Delsarte–Yudin bounds for 22 quaternionic lines on ℍP² with the logarithmic repulsion −ln r

N = 22 lines in quaternionic 3-space act as classical particles. Unit vectors x and y have the distance r = √(1 − |⟨x,y⟩|²). The energy E sums −ln r over all 231 pairs, and E₀ is its minimum.

Bounds are rounded outwards (lower ones down, upper ones up). Gaps come from the printed bounds.

With t = |⟨x,y⟩|², a pair has f(t) = −½ ln(1 − t). The zonal polynomials of ℍP² are P₁ = (3t − 1)/2, P₂ = (28t² − 21t + 3)/10, P₃ = (30t³ − 36t² + 12t − 1)/5, P₄ = (99t⁴ − 165t³ + 90t² − 18t + 1)/7, … By the addition theorem, each structure factor S_k = 1 + (1/11) Σ_pairs P_k(t) is a sum of squares. For h = Σ c_k P_k,
E = 242 c₀ − 11 h(1) + Σ_pairs (f − h) + 11 Σ_(k≥1) c_k S_k,
so E₀ ≥ 242 c₀ − 11 h(1) if h ≤ f and c₁, c₂, … ≥ 0.

Where should h touch f? The uniform moments are ⟨t^j⟩ = 1/3, 1/7, 1/14, … If S₁ to S_m vanished, a particle's 21 partners would have Σ t^j = 22⟨t^j⟩ − 1 = 19/3, 15/7, 4/7, … up to j = m. Rule m, the Gauss or Radau quadrature for these sums, puts w partners at each root t of a polynomial. As f's derivatives are nonnegative, its Hermite interpolant there is an h ≤ f. Each has c_k ≥ 0, and proves E₀ ≥ 11 Σ w f. The last column is the rule's own 1 + Σ w P_(m+1)(t), which no real configuration can make negative. All entries are calculated from the unrounded t and w.
m | polynomial | t (w) | f(t) | lower bound | S_(m+1)
1 | 63t − 19 | 0.302 (21) | 0.1795 | 41.45 | −0.65
2 | t(133t − 45) | 0 (2.28), 0.338 (18.72) | 0, 0.2065 | 42.5203 | 0.92
At m = 3, 196t² + 63t − 39 has a root outside (0, 1). Rule 2 has S₄ = 1.6, S₅ = 0.52, S₆ = 1.2, S₇ = 0.96, S₈ = 1.1, and nothing negative up to k = 14, so by duality those degrees add nothing.

For an explicit h of degree 2, round the nodes to 0, 0.35, 0.35 (doubled where h is tangent). Calculated unrounded and shown to 6 decimals, f's divided differences are
order 0: 0, 0.215391, 0.215391
order 1: 0.615404, 0.769231
order 2: 0.439505
h = 0.615404t + 0.439505t(t − 0.35)
= 0.461578t + 0.439505t²
= 0.216646 + 0.527471 P₁ + 0.156966 P₂.
Here f − h = t(t − 0.35)² f⁽³⁾(ξ)/6 ≥ 0, h(1) = 0.90108 and E₀ ≥ 42.516.

The best of 1000 numerical descents has, numerically, 4 kinds of site (12 + 6 + 3 + 1), with t from 0.002 to 0.386. Its verified energy gives 42.5203 ≤ E₀ ≤ 42.5956. Random positions average 51.975, so the correlation energy (the amount that the upper bound saves) is 9.379. Relative to the correlation energy, the gap is 12% at degree 1 and 0.80% at 2.

Of the remaining gap of 0.0753, Σ (f − h) supplies 79.5% (all shares are uncertified, and from unrounded values). Here the trial's pairs are assigned to the relaxed optimum's nearest shell in t:
r | partners, relaxed | partners, trial | share of gap
0.813 | 18.7 | 18.55 | 54.6%
1.000 | 2.28 | 2.45 | 24.9%
The S_k supply 20.5%. Forbidding P_k at degree 2 adds the last column to the relative gap. A 0 means zero within the solvers' tolerance.
k | c_k | relaxed S_k | trial S_k | share of gap | loss
1 | 0.525 | 0 | 4.9×10⁻⁶ | under 0.1% | 453%
2 | 0.153 | 0 | 0.0091 | 20.5% | 11%

No slack term can exceed the gap, so a ground state has every r ≥ 0.53 (by interval bounds on the last f − h; the trial's least is 0.783) and S₁ ≤ 0.0753/(11c₁) ≤ 0.014.